A Jastrow factor for the transverse-field Ising model on an infinite decorated chain of four sites per cell

Each site has a spin ½ with Pauli matrices X, Y, Z, and a string is a product of these. H is the sum of h over all shifts of the site numbers by multiples of 4. Enclose the ground-state energy per cell, e₀, for
  (a) h = 4Z₁Z₂ + 4Z₁Z₅ + 4Z₂Z₃ + 4Z₂Z₄ + 4Z₄Z₇ − X₁ − X₂ − X₃ − X₄
  (b) h = −Z₁Z₂ − Z₁Z₅ − Z₂Z₃ − Z₂Z₄ − Z₄Z₇ − 3X₁ − 3X₂ − 3X₃ − 3X₄
  (c) h = −Z₁Z₂ + Z₁Z₅ − Z₂Z₃ + Z₂Z₄ − Z₄Z₇ − 5X₁ − 5X₂ − 5X₃ − 5X₄

Bounds are rounded outwards (lower ones down, upper ones up). Percentages come from the rounded numbers as printed.

(a) Call a bond broken if its ZZ term is positive, and let ψ be the product of a factor x for each broken bond. No off-diagonal element of H is positive, so the least value of Hψ/ψ is a lower bound (Barta). Flipping a spin multiplies ψ by x for each of its bonds that breaks, and by 1/x for each that heals. Divide the size of each ZZ coupling into shares for its first and second site. Then Hψ/ψ is a sum over sites of a field term, the coefficient of X times those factors, and a bond term, the shares of the broken bonds minus those of the others. Each site can be minimized separately. Take
bond | x | shares of its two sites
1–2 | 3/5 | 1, 3
1–5 | 2/5 | 2, 2
2–3 | 2/5 | 1, 3
2–4 | 2/5 | 1, 3
4–7 | 1/4 | 2, 2
Each line names a site's bonds, up to shifts, and gives its field term plus its bond term for every pattern, in binary order with 1 for broken (00, 01, 10, 11 for two bonds):
  site 1 (1–5, 1–2, 1–5), x = (2/5, 3/5, 2/5), shares (2, 1, 2): −12/125 − 5, −3/5 − 1, −4/15 − 3, −5/3 + 1, −3/5 − 1, −15/4 + 3, −5/3 + 1, −125/12 + 5; least −65/12
  site 2 (1–2, 2–3, 2–4), x = (3/5, 2/5, 2/5), shares (3, 1, 1): −12/125 − 5, −3/5 − 3, −3/5 − 3, −15/4 − 1, −4/15 + 1, −5/3 + 3, −5/3 + 3, −125/12 + 5; least −65/12
  site 3 (4–7, 2–3), x = (1/4, 2/5), shares (2, 3): −1/10 − 5, −5/8 + 1, −8/5 − 1, −10 + 5; least −51/10
  site 4 (2–4, 4–7), x = (2/5, 1/4), shares (3, 2): −1/10 − 5, −8/5 − 1, −5/8 + 1, −10 + 5; least −51/10
So e₀ ≥ −65/12 − 65/12 − 51/10 − 51/10 = −631/30 ≥ −21.0334.

For an upper bound, take the uniform mixture with Z₁Z₂ = Z₂Z₄ = Z₁Z₅ = Z₄Z₇ = −1, repeated every four sites. Only products of the fixed strings have nonzero means, so ⟨Z₂Z₃⟩ = −1, ⟨X₁⟩ = ⟨X₂⟩ = ⟨X₃⟩ = ⟨X₄⟩ = 0. This gives ⟨h⟩ = 4·(−1) + 4·(−1) + 4·(−1) + 4·(−1) + 4·(−1) = −20.

Hence −21.0334 ≤ e₀ ≤ −20, a gap of 5.2% of the trial energy's depth below the spectrum's mean (at 0). A ring of 12 sites, which the trial state does not fit, gives −15.442 (uncertified).

(b) Take
bond | x | shares of its two sites
1–2 | 6/7 | 1/2, 1/2
1–5 | 6/7 | 1/2, 1/2
2–3 | 6/7 | 1/2, 1/2
2–4 | 6/7 | 1/2, 1/2
4–7 | 4/5 | 1/2, 1/2
The site terms are
  sites 1 (1–5, 1–2, 1–5) and 2 (1–2, 2–3, 2–4), x = (6/7, 6/7, 6/7), shares (1/2, 1/2, 1/2): −648/343 − 3/2, −18/7 − 1/2, −18/7 − 1/2, −7/2 + 1/2, −18/7 − 1/2, −7/2 + 1/2, −7/2 + 1/2, −343/72 + 3/2; least −2325/686
  site 3 (4–7, 2–3), x = (4/5, 6/7), shares (1/2, 1/2): −72/35 − 1, −14/5, −45/14, −35/8 + 1; least −27/8
  site 4 (2–4, 4–7), x = (6/7, 4/5), shares (1/2, 1/2): −72/35 − 1, −45/14, −14/5, −35/8 + 1; least −27/8
So e₀ ≥ −2325/686 − 2325/686 − 27/8 − 27/8 ≥ −13.5285.

For an upper bound, take these blocks side by side (unnormalized, with Z = 1 on ↑), repeated every four sites:
  6|↑↑⟩ + 5|↑↓⟩ + 5|↓↑⟩ + 6|↓↓⟩ on sites 1 and 2, with ⟨X₁⟩ = ⟨X₂⟩ = 60/61, ⟨Z₁⟩ = ⟨Z₂⟩ = 0, ⟨Z₁Z₂⟩ = 11/61
  6|↑↑⟩ + 5|↑↓⟩ + 5|↓↑⟩ + 6|↓↓⟩ on sites 4 and 7, with ⟨X₄⟩ = ⟨X₇⟩ = 60/61, ⟨Z₄⟩ = ⟨Z₇⟩ = 0, ⟨Z₄Z₇⟩ = 11/61
A term's mean is the product of its parts' means in the blocks. This gives ⟨h⟩ = −11/61 − 11/61 − 3·(60/61) − 3·(60/61) − 3·(60/61) − 3·(60/61) = −742/61 ≤ −12.1639.

Hence −13.5285 ≤ e₀ ≤ −12.1639, a gap of 11% of the trial energy's depth below the spectrum's mean (at 0). A ring of 12 sites gives −12.439 (uncertified).

(c) Take
bond | x | shares of its two sites
1–2 | 7/8 | 1/2, 1/2
1–5 | 7/8 | 1/2, 1/2
2–3 | 7/8 | 1/2, 1/2
2–4 | 7/8 | 1/2, 1/2
4–7 | 7/8 | 1/2, 1/2
The site terms are
  sites 1 (1–5, 1–2, 1–5) and 2 (1–2, 2–3, 2–4), x = (7/8, 7/8, 7/8), shares (1/2, 1/2, 1/2): −1715/512 − 3/2, −35/8 − 1/2, −35/8 − 1/2, −40/7 + 1/2, −35/8 − 1/2, −40/7 + 1/2, −40/7 + 1/2, −2560/343 + 3/2; least −4091/686
  sites 3 (4–7, 2–3) and 4 (2–4, 4–7), x = (7/8, 7/8), shares (1/2, 1/2): −245/64 − 1, −5, −5, −320/49 + 1; least −271/49
So e₀ ≥ −4091/686 − 4091/686 − 271/49 − 271/49 = −7885/343 ≥ −22.9884.

For an upper bound, take the state with X₁ = X₂ = X₃ = X₄ = 1, repeated every four sites. Then ⟨Z₁Z₂⟩ = ⟨Z₁Z₅⟩ = ⟨Z₂Z₃⟩ = ⟨Z₂Z₄⟩ = ⟨Z₄Z₇⟩ = 0. This gives ⟨h⟩ = −5 − 5 − 5 − 5 = −20.

Hence −22.9884 ≤ e₀ ≤ −20, a gap of 15% of the trial energy's depth below the spectrum's mean (at 0). A ring of 12 sites gives −20.246.